Casimir bounds for a Heisenberg magnet on the infinite square lattice

Site i has spin sᵢ and spin vector Sᵢ (ħ = 1), for which its name also stands. Letters name the sites of a cell, subscripts give the cell's coordinates, and H is the sum of h over all translations. Enclose the ground-state energy per cell, e₀, for
  (a) h = 2a₀₀·a₁₀ + 3a₀₀·a₀₁, with all spins 2
  (b) h = 2a₀₀·a₁₀ + 3a₀₀·a₀₁, with all spins 5/2
  (c) h = a₀₀·a₁₀ + a₀₀·a₀₁, with all spins 1
  (d) h = a₀₀·a₁₀ + a₀₀·a₀₁, with all spins 3/2

(a) Giving each term its own lowest eigenvalue, e₀ ≥ −30. Larger blocks can do better, and the addition of angular momenta solves some of them. Translates of a term count as the same term.

If the spins of two groups of sites add up to p ≥ q, the scalar product of their spin vectors is at least −q(p + 1). Allowing stars (a site with some of its neighbours), write h as the sum of the left sides in
  (1/2)a₀₁·(a₀₀ + a₀₂) ≥ −(1/2)·2·5 = −5
  a₁₁·(a₁₀ + a₀₁ + a₂₁ + a₁₂) ≥ −2·9 = −18
The shared terms add up: (1/2)·2 + 1·2 = 3 for a₀₀·a₀₁; 1·2 = 2 for a₀₀·a₁₀. So e₀ ≥ −23. Allowing bipartite blocks (two groups with every bond between them) gains nothing.

For an upper bound, take the state, repeated under the translations (x, y) with x + y even, with
  a₀₀ᶻ = −2, a₁₀ᶻ = 2
A bond between separate factors of the state gives ⟨Sᵢᶻ⟩⟨Sⱼᶻ⟩. Two cells give e₀ ≤ [2·(−2)·2 + 3·(−2)·2 + 2·2·(−2) + 3·2·(−2)]/2 = −20.

Hence −23 ≤ e₀ ≤ −20, a gap of 15% of the trial energy's depth below the spectrum's mean (at 0).

(b) Term by term, e₀ ≥ −175/4.

Allowing stars, write h as the sum of the left sides in
  (1/2)a₀₁·(a₀₀ + a₀₂) ≥ −(1/2)·(5/2)·6 = −15/2
  a₁₁·(a₁₀ + a₀₁ + a₂₁ + a₁₂) ≥ −(5/2)·11 = −55/2
Here (1/2)·2 + 1·2 = 3 for a₀₀·a₀₁; 1·2 = 2 for a₀₀·a₁₀. So e₀ ≥ −35. Allowing bipartite blocks gains nothing.

For an upper bound, take the state, repeated under the translations (x, y) with x + y even, with
  a₀₀ᶻ = −5/2, a₁₀ᶻ = 5/2
Two cells give e₀ ≤ [2·(−5/2)·(5/2) + 3·(−5/2)·(5/2) + 2·(5/2)·(−5/2) + 3·(5/2)·(−5/2)]/2 = −125/4 = −31.25.

Hence −35 ≤ e₀ ≤ −31.25, a gap of 12% of the trial energy's depth below the spectrum's mean (at 0).

(c) Term by term, e₀ ≥ −4.

Allowing stars, write h as the sum of the left sides in
  (1/2)a₁₁·(a₁₀ + a₀₁ + a₂₁ + a₁₂) ≥ −(1/2)·1·5 = −5/2
Here (1/2)·2 = 1 for a₀₀·a₀₁, a₀₀·a₁₀. So e₀ ≥ −5/2 = −2.5. Allowing bipartite blocks gains nothing.

For an upper bound, take the state, repeated under the translations (x, y) with x + y even, with
  a₀₀ᶻ = −1, a₁₀ᶻ = 1
Two cells give e₀ ≤ [−1 − 1 − 1 − 1]/2 = −2.

Hence −2.5 ≤ e₀ ≤ −2, a gap of 25% of the trial energy's depth below the spectrum's mean (at 0).

(d) Term by term, e₀ ≥ −15/2.

Allowing stars, write h as the sum of the left sides in
  (1/2)a₁₁·(a₁₀ + a₀₁ + a₂₁ + a₁₂) ≥ −(1/2)·(3/2)·7 = −21/4
Here (1/2)·2 = 1 for a₀₀·a₀₁, a₀₀·a₁₀. So e₀ ≥ −21/4 = −5.25. Allowing bipartite blocks gains nothing.

For an upper bound, take the state, repeated under the translations (x, y) with x + y even, with
  a₀₀ᶻ = −3/2, a₁₀ᶻ = 3/2
Two cells give e₀ ≤ [(−3/2)·(3/2) + (−3/2)·(3/2) + (3/2)·(−3/2) + (3/2)·(−3/2)]/2 = −9/2 = −4.5.

Hence −5.25 ≤ e₀ ≤ −4.5, a gap of 17% of the trial energy's depth below the spectrum's mean (at 0).